A lower bound from overlapping impurity models for a 12-site piece of the triangular lattice in the Hubbard model

The sites, with one orbital each, lie on a triangular grid:

   1   2
 3       4   5
   6   7       8
 9  10      11  12

The 15 nearest-neighbour bonds are 1–2, 4–5, 6–7, 9–10, 11–12, 1–3, 2–4, 3–6, 4–7, 5–8, 6–9, 6–10, 7–10, 8–11 and 8–12. The Hamiltonian is H = −t Σ hᵢⱼ + U Σ nᵢ↑nᵢ↓, where hᵢⱼ = Σσ (c†ᵢσ cⱼσ + h.c.) hops along a bond. Here t = 1 and U = 3, so energies are in units of t.

We bound E₀, the lowest energy of this finite lattice model with 14 electrons, by writing H as small impurity models plus free electrons.

Bounds are rounded outwards (lower ones down, upper ones up). Gaps and their percentages come from the printed numbers.

The one-electron levels are −2.822, −2.227, −1.650, −1.226, −0.256, −0.067, 0.712, 1, 1.202, 1.421, 1.676 and 2.236, so 14 free electrons close a shell below a gap of 0.288. The best determinant found, with Sᶻ = 1, gives −3.269 and a Lanczos vector of spin 1 over 627,264 determinants gives E₀ ≤ −4.330. The difference, 1.061, serves as the correlation energy.

Let P be the spin-summed density matrix of free electrons at a temperature τ. For τ = 1, the best of seven tried for single sites, the chemical potential is 0.60 and the occupations, each rounded from its full value, are 1.94, 1.89, 1.81, 1.72, 1.41, 1.32, 0.95, 0.80, 0.71, 0.61, 0.51 and 0.33. In P, site i is tied to just one other orbital, its bath fᵢ ∝ Σ Pᵢⱼcⱼ over j ≠ i. Since 3n↑n↓ = 1.5(n − 1)² + 1.5(n − 1), we take from H, for each site, the two-orbital piece 1.5(nᵢ − 1)² − vΣσ(c†ᵢσfᵢσ + h.c.) + a(nᵢ − 1) + b(Σσ f†ᵢσfᵢσ − 1), with fᵢ normalized. What remains has no interaction, and the lowest energies of all the parts add up to a lower bound, although the fᵢ overlap. A piece's lowest energy is taken over all electron numbers. Below, fᵢ is row i of 100P, rounded and without its smallest entries, for the first of the equivalent sites; v, a and b are tuned; and the slack is the piece's mean in the symmetry-averaged trial state less its bound.

sites | fᵢ ∝ | v | a | b | energy ≥ | slack
1 | 39c₂ + 39c₃ − 3c₄ − 3c₆ − 3c₇ − 2c₅ | 0.61 | −1.17 | −0.41 | −0.7535 | 0.133
2 | 39c₁ + 37c₄ − 4c₃ − 4c₅ − 3c₆ − 3c₇ − 2c₈ | 0.58 | −1.17 | −0.38 | −0.7051 | 0.121
3 | 39c₁ + 37c₆ − 6c₁₀ − 5c₉ − 4c₂ − 4c₇ − 3c₄ | 0.58 | −1.11 | −0.38 | −0.6912 | 0.092
4 | 37c₂ + 37c₅ + 36c₇ − 4c₁₀ − 3c₁ − 3c₃ − 3c₆ − 3c₈ − 3c₉ − 2c₁₁ − 2c₁₂ | 0.62 | −1.06 | −0.42 | −0.7454 | 0.126
5 | 38c₈ + 37c₄ − 6c₁₁ − 6c₁₂ − 4c₂ − 3c₇ − 2c₁ − 2c₁₀ | 0.61 | −1.13 | −0.3 | −0.7609 | 0.092
6 | 37c₃ + 32c₉ + 30c₇ + 29c₁₀ − 3c₁ − 3c₂ − 3c₄ | 0.86 | −0.96 | −0.69 | −1.1348 | 0.114
7 | 36c₄ + 32c₁₀ + 30c₆ − 10c₉ − 4c₃ − 3c₁ − 3c₂ − 3c₅ − 2c₈ | 0.62 | −1.12 | −0.42 | −0.7579 | 0.107
8 | 38c₅ + 34c₁₁ + 34c₁₂ − 3c₄ − 2c₂ − 2c₇ | 0.76 | −0.98 | −0.57 | −0.9643 | 0.090
9 | 34c₁₀ + 32c₆ − 10c₇ − 5c₃ − 3c₄ | 0.47 | −1.13 | −0.28 | −0.5285 | 0.093
10 | 34c₉ + 32c₇ + 29c₆ − 6c₃ − 4c₄ − 2c₅ | 0.72 | −1.08 | −0.52 | −0.9099 | 0.117
11, 12 | 36c₁₂ + 34c₈ − 6c₅ − 2c₄ | 0.54 | −1.03 | −0.35 | −0.6181 | 0.058

The 12 pieces add up to at least −9.1877. H's one-body matrix less theirs has eigenvalues e = 0.9224, 1.2892, 1.3438, 1.3588, 1.4243, 1.4246, 1.4294, 1.4332, 1.5020, 1.7206, 1.7996 and 2.3921, and the remainder is Σ e(n − 1) over those orbitals, plus (U/2)(14 − 12) = 3. With 14 electrons Σ e(n − 1) is at least 0.345, so E₀ ≥ 3 + 0.345 − 9.1877 = −5.8427. The 12 pieces' slacks add up to 1.201, which is 79% of the 1.5127 between this and the upper bound. The pieces take so much hopping that the gap at the Fermi level shrinks from 0.288 to almost nothing in the remainder.

With P unrounded, τ sets how far the baths reach. A piece can also be a bond with its baths (orthogonalized to it and each other), any one-body terms and tuned shares of U. Each bound is found and verified in about 0.3 s for sites and 1.3 s for bonds, and gaps are shares of the correlation energy.

τ | neighbours' share of Σ Pᵢⱼ², i ≠ j | E₀ ≥ from 12 sites | gap | E₀ ≥ from 15 bonds | gap
0.1 | 78% | −6.957 | 248% | −5.346 | 96%
0.2 | 83% | −6.422 | 197% | −5.278 | 89%
0.3 | 86% | −6.135 | 170% | −5.207 | 83%
0.5 | 92% | −5.899 | 148% | −5.090 | 72%
0.7 | 95% | −5.788 | 137% | −5.068 | 70%
1 | 98% | −5.774 | 136% | −5.119 | 74%
2 | 99.6% | −5.865 | 145% | −5.248 | 87%

Without baths, the bounds and gaps are −8.970 (437%) for sites, −7.728 (320%) for bonds, −6.029 (160%) for triples and −5.351 (96%) for connected sets of four. At best, −5.068 ≤ E₀ ≤ −4.330. At other U, the best of those temperatures give:

U | best determinant | E₀ ≤ | τ | E₀ ≥ from sites | gap | τ | E₀ ≥ from bonds | gap
0.5 | −12.9736 | −13.0221 | 0.3 | −13.2269 | 422% | 0.1 | −13.0785 | 116%
1 | −10.883 | −11.078 | 0.5 | −11.581 | 258% | 0.1 | −11.252 | 89%
2 | −6.932 | −7.494 | 0.7 | −8.535 | 185% | 0.5 | −8.010 | 92%
4 | −0.123 | −1.435 | 1 | −3.234 | 137% | 0.7 | −2.376 | 72%
8 | 9.802 | 8.523 | 1 | 5.720 | 219% | 1 | 7.138 | 108%